A nonomino in the magnetic field B = 2.5

· ■ ■ ■ ■ ■
■ ■ ■ ■ · ·

These unit squares have the origin at the picture's lower left corner. Bound the lowest eigenvalue λ₁ of the continuum (−i∇ − A)², with curl A = B and hard walls.

Bounds, including that on |A|, are rounded outwards (lower ones down, upper ones up). Percentages come from the printed bounds.

The flux is 2.5×9/2π = 3.58 quanta. Take A = B(−0.9y + 0.9, 0.1x − 0.3).

hull corner | A/B | squared
(6, 1) | (0, 0.3) | 0.09
(6, 2) | (−0.9, 0.3) | 0.9
(1, 2) | (−0.9, −0.2) | 0.85
(0, 1) | (0, −0.3) | 0.09
(0, 0) | (0.9, −0.3) | 0.9
(4, 0) | (0.9, 0.1) | 0.82

So |A| ≤ 0.949B, and by the triangle inequality no √λₙ moves faster than 0.949 per unit of B. If the bound so carried for level n exceeds Ritz value n − 1, Lehmann–Goerisch restores tight lower bounds below n. Each step thus spends at least one level. At B = 0, where Lehmann–Goerisch starts the chain from Liu's bound on a higher level, 3.4380 ≤ λ₁ ≤ 3.4382. Each row carries one bound to the next field, checks it against the Ritz value below it, and encloses λ₁ there.

at the old B | new B | carried bound | Ritz | λ₁
λ₂₁ ≥ 40.37 | 0.02 | (√40.37 − 0.01898)² ≥ 40.12 | λ₂₀ ≤ 39.42 | 3.438 to 3.439
λ₂₀ ≥ 38.93 | 0.04 | (√38.93 − 0.01898)² ≥ 38.69 | λ₁₉ ≤ 37.98 | 3.438 to 3.439
λ₁₈ ≥ 37.17 | 0.38 | (√37.17 − 0.32266)² ≥ 33.33 | λ₁₇ ≤ 32.96 | 3.451 to 3.452
λ₁₇ ≥ 32.64 | 0.48 | (√32.64 − 0.0949)² ≥ 31.56 | λ₁₆ ≤ 31.22 | 3.459 to 3.460
λ₁₆ ≥ 30.92 | 0.66 | (√30.92 − 0.17082)² ≥ 29.04 | λ₁₅ ≤ 28.74 | 3.477 to 3.479
λ₁₅ ≥ 28.46 | 0.72 | (√28.46 − 0.05694)² ≥ 27.85 | λ₁₄ ≤ 27.53 | 3.485 to 3.486
λ₁₄ ≥ 27.33 | 0.8 | (√27.33 − 0.07592)² ≥ 26.54 | λ₁₃ ≤ 26.29 | 3.496 to 3.497
λ₁₃ ≥ 26.10 | 1.04 | (√26.10 − 0.22776)² ≥ 23.82 | λ₁₂ ≤ 23.63 | 3.536 to 3.537
λ₁₁ ≥ 23.11 | 1.26 | (√23.11 − 0.20878)² ≥ 21.14 | λ₁₀ ≤ 20.97 | 3.582 to 3.583
λ₁₀ ≥ 20.89 | 1.58 | (√20.89 − 0.30368)² ≥ 18.20 | λ₉ ≤ 18.11 | 3.664 to 3.665
λ₉ ≥ 18.04 | 1.7 | (√18.04 − 0.11388)² ≥ 17.08 | λ₈ ≤ 16.94 | 3.699 to 3.701
λ₈ ≥ 16.88 | 2 | (√16.88 − 0.2847)² ≥ 14.62 | λ₇ ≤ 14.51 | 3.798 to 3.800
λ₇ ≥ 14.44 | 2.12 | (√14.44 − 0.11388)² ≥ 13.58 | λ₆ ≤ 13.46 | 3.842 to 3.843
λ₆ ≥ 13.38 | 2.26 | (√13.38 − 0.13286)² ≥ 12.42 | λ₅ ≤ 12.27 | 3.896 to 3.897
λ₅ ≥ 12.25 | 2.4 | (√12.25 − 0.13286)² ≥ 11.33 | λ₄ ≤ 11.19 | 3.954 to 3.955
λ₄ ≥ 11.14 | 2.5 | (√11.14 − 0.0949)² ≥ 10.51 | λ₃ ≤ 9.172 | 3.99690 to 3.99709

After 16 steps with 991 quintic functions (4.3 s), 3.99690 ≤ λ₁ ≤ 3.99709, a width of 0.034% of the magnetic shift, which is about 3.99709 − 3.4380 = 0.55909. Also 6.140 ≤ λ₂ ≤ 6.142 and 9.164 ≤ λ₃ ≤ 9.172. The Landau bound λ₁ ≥ B reaches 63% of λ₁, and the diamagnetic bound, which is the field-free 3.4380, reaches 86%. Uncertified, the field-free state has the position covariance C ≈ [0.347, 0.017; 0.017, 0.132], so its shift B² det C/tr C ≈ 0.594 in the best linear gauge is 1.06 times the true one.